Positive operators on three qubits: is (A + B)² ≥ A²?

X, Y, Z are Pauli matrices, and a string is a product of them. Show that A and B are nonnegative, and decide whether (A + B)² ≥ A², as it would be for numbers.
  (a) A = 8 + 4Z₁ + 4X₁X₃ − X₂X₃; B = 5 + 3X₁Z₂ − X₁Z₃ − 2Y₁Y₃
  (b) A = 6 − 4Z₁ + X₁X₃ − X₂X₃; B = 4 + X₁Z₂ − X₁Z₃ − 2Y₁Y₃
  (c) A = 6 − Z₁ + 2X₁X₃ − 3X₂X₃; B = 4 + X₁Z₂ − 2X₁Z₃ + Y₁Y₃

Bounds are rounded outwards (lower ones down, upper ones up).

(a) A sum Σ aP of mutually anticommuting strings squares to Σ a², so it is at least −√(Σ a²). Splitting the terms into such groups,
  4Z₁ + 4X₁X₃ ≥ −√(16 + 16) = −4√2
  −X₂X₃ ≥ −1
and A ≥ 7 − 4√2 ≥ 1.34. Likewise
  3X₁Z₂ − 2Y₁Y₃ ≥ −√(9 + 4) = −√13
  −X₁Z₃ ≥ −1
and B ≥ 4 − √13 ≥ 0.39. If A and B commuted, that would settle it. But AB − BA = 24iY₁Z₂ − 8iY₁Z₃ + 16iX₁Y₃ + 8iY₃ + 6iX₁Y₂X₃ − 2iX₁X₂Y₃ + 4iY₁X₂Z₃.

Anticommuting pairs drop out of the symmetric product: AB + BA = 80 + 40Z₁ + 24Z₂X₃ + 16Z₁Z₃ + 40X₁X₃ − 10X₂X₃ + 48X₁Z₂ − 16X₁Z₃ − 32Y₁Y₃, and B² = 39 − 6Z₂Z₃ + 30X₁Z₂ + 4Z₁X₃ − 10X₁Z₃ − 20Y₁Y₃. The question is whether M = (A + B)² − A² = AB + BA + B² = 119 + 2H is nonnegative, where H = 20Z₁ + 12Z₂X₃ + 8Z₁Z₃ + 20X₁X₃ − 5X₂X₃ + 39X₁Z₂ − 13X₁Z₃ − 26Y₁Y₃ − 3Z₂Z₃ + 2Z₁X₃.

Take the state (unnormalized, with Z = 1 on ↑):
  3|↑↑↑⟩ + 4|↑↑↓⟩ − 5|↑↓↑⟩ + |↓↑↑⟩ − 7|↓↑↓⟩ − 6|↓↓↑⟩ + 3|↓↓↓⟩ on sites 1, 2 and 3, with ⟨Z₁⟩ = −9/29, ⟨X₁Z₂⟩ = −22/29, ⟨X₁X₃⟩ = −64/145, ⟨X₁Z₃⟩ = 122/145, ⟨Y₁Y₃⟩ = 16/29, ⟨Z₁X₃⟩ = 74/145, ⟨Z₁Z₃⟩ = 39/145, ⟨X₂X₃⟩ = 10/29, ⟨Z₂X₃⟩ = 46/145, ⟨Z₂Z₃⟩ = −107/145
This gives ⟨H⟩ = 20·(−9/29) + 12·(46/145) + 8·(39/145) + 20·(−64/145) − 5·(10/29) + 39·(−22/29) − 13·(122/145) − 26·(16/29) − 3·(−107/145) + 2·(74/145) = −9053/145 ≤ −62.4344. Then ⟨M⟩ = 119 + 2·(−9053/145) = −851/145 ≤ −5.8689, so the inequality is false. M's least eigenvalue (uncertified) is about −6.248.

(b) Grouping the terms,
  −4Z₁ + X₁X₃ ≥ −√(16 + 1) = −√17
  −X₂X₃ ≥ −1
and A ≥ 5 − √17 ≥ 0.87. Likewise
  X₁Z₂ − 2Y₁Y₃ ≥ −√(1 + 4) = −√5
  −X₁Z₃ ≥ −1
and B ≥ 3 − √5 ≥ 0.76. But AB − BA = −8iY₁Z₂ + 8iY₁Z₃ − 16iX₁Y₃ + 2iY₃ + 2iX₁Y₂X₃ − 2iX₁X₂Y₃ + 4iY₁X₂Z₃.

Now AB + BA = 48 − 32Z₁ + 2Z₂X₃ + 4Z₁Z₃ + 8X₁X₃ − 8X₂X₃ + 12X₁Z₂ − 12X₁Z₃ − 24Y₁Y₃, and B² = 22 − 2Z₂Z₃ + 8X₁Z₂ + 4Z₁X₃ − 8X₁Z₃ − 16Y₁Y₃. The question is whether M = AB + BA + B² = 70 + 2H is nonnegative, where H = −16Z₁ + Z₂X₃ + 2Z₁Z₃ + 4X₁X₃ − 4X₂X₃ + 10X₁Z₂ − 10X₁Z₃ − 20Y₁Y₃ − Z₂Z₃ + 2Z₁X₃.

Take the state:
  4|↑↑↑⟩ + 6|↑↑↓⟩ + 6|↑↓↑⟩ + 3|↑↓↓⟩ + 2|↓↑↑⟩ − 4|↓↑↓⟩ + 3|↓↓↑⟩ − 2|↓↓↓⟩ on sites 1, 2 and 3, with ⟨Z₁⟩ = ⟨X₂X₃⟩ = 32/65, ⟨X₁Z₂⟩ = −28/65, ⟨X₁X₃⟩ = −7/65, ⟨X₁Z₃⟩ = ⟨Z₁X₃⟩ = 56/65, ⟨Y₁Y₃⟩ = 49/65, ⟨Z₁Z₃⟩ = 7/65, ⟨Z₂X₃⟩ = 4/65, ⟨Z₂Z₃⟩ = −32/65
This gives ⟨H⟩ = −16·(32/65) + 4/65 + 2·(7/65) + 4·(−7/65) − 4·(32/65) + 10·(−28/65) − 10·(56/65) − 20·(49/65) + 32/65 + 2·(56/65) = −2326/65 ≤ −35.7846. Then ⟨M⟩ = 70 + 2·(−2326/65) = −102/65 ≤ −1.5692, so the inequality is false. M's least eigenvalue is about −1.911.

(c) Grouping the terms,
  −Z₁ + 2X₁X₃ ≥ −√(1 + 4) = −√5
  −3X₂X₃ ≥ −3
and A ≥ 3 − √5 ≥ 0.76. Likewise
  X₁Z₂ + Y₁Y₃ ≥ −√(1 + 1) = −√2
  −2X₁Z₃ ≥ −2
and B ≥ 2 − √2 ≥ 0.58. But AB − BA = −2iY₁Z₂ + 4iY₁Z₃ + 2iX₁Y₃ + 8iY₃ + 6iX₁Y₂X₃ − 12iX₁X₂Y₃ − 6iY₁X₂Z₃.

Now AB + BA = 48 − 8Z₁ + 4Z₂X₃ − 4Z₁Z₃ + 16X₁X₃ − 24X₂X₃ + 12X₁Z₂ − 24X₁Z₃ + 12Y₁Y₃, and B² = 22 − 4Z₂Z₃ + 8X₁Z₂ − 4Z₁X₃ − 16X₁Z₃ + 8Y₁Y₃. The question is whether M = AB + BA + B² = 70 + 4H is nonnegative, where H = −2Z₁ + Z₂X₃ − Z₁Z₃ + 4X₁X₃ − 6X₂X₃ + 5X₁Z₂ − 10X₁Z₃ + 5Y₁Y₃ − Z₂Z₃ − Z₁X₃.

Take the state:
  2|↑↑↑⟩ − 4|↑↑↓⟩ − 4|↑↓↑⟩ + 2|↑↓↓⟩ + 2|↓↑↑⟩ + 2|↓↑↓⟩ − 3|↓↓↑⟩ on sites 1, 2 and 3, with ⟨Z₁⟩ = 23/57, ⟨X₁Z₂⟩ = −32/57, ⟨X₁X₃⟩ = −20/57, ⟨X₁Z₃⟩ = 16/19, ⟨Y₁Y₃⟩ = −12/19, ⟨Z₁X₃⟩ = −40/57, ⟨Z₁Z₃⟩ = −3/19, ⟨X₂X₃⟩ = 28/57, ⟨Z₂X₃⟩ = 8/57, ⟨Z₂Z₃⟩ = −11/19
This gives ⟨H⟩ = −2·(23/57) + 8/57 + 3/19 + 4·(−20/57) − 6·(28/57) + 5·(−32/57) − 10·(16/19) + 5·(−12/19) + 11/19 + 40/57 = −1024/57 ≤ −17.9649. Then ⟨M⟩ = 70 + 4·(−1024/57) = −106/57 ≤ −1.8596, so the inequality is false. M's least eigenvalue is about −1.995.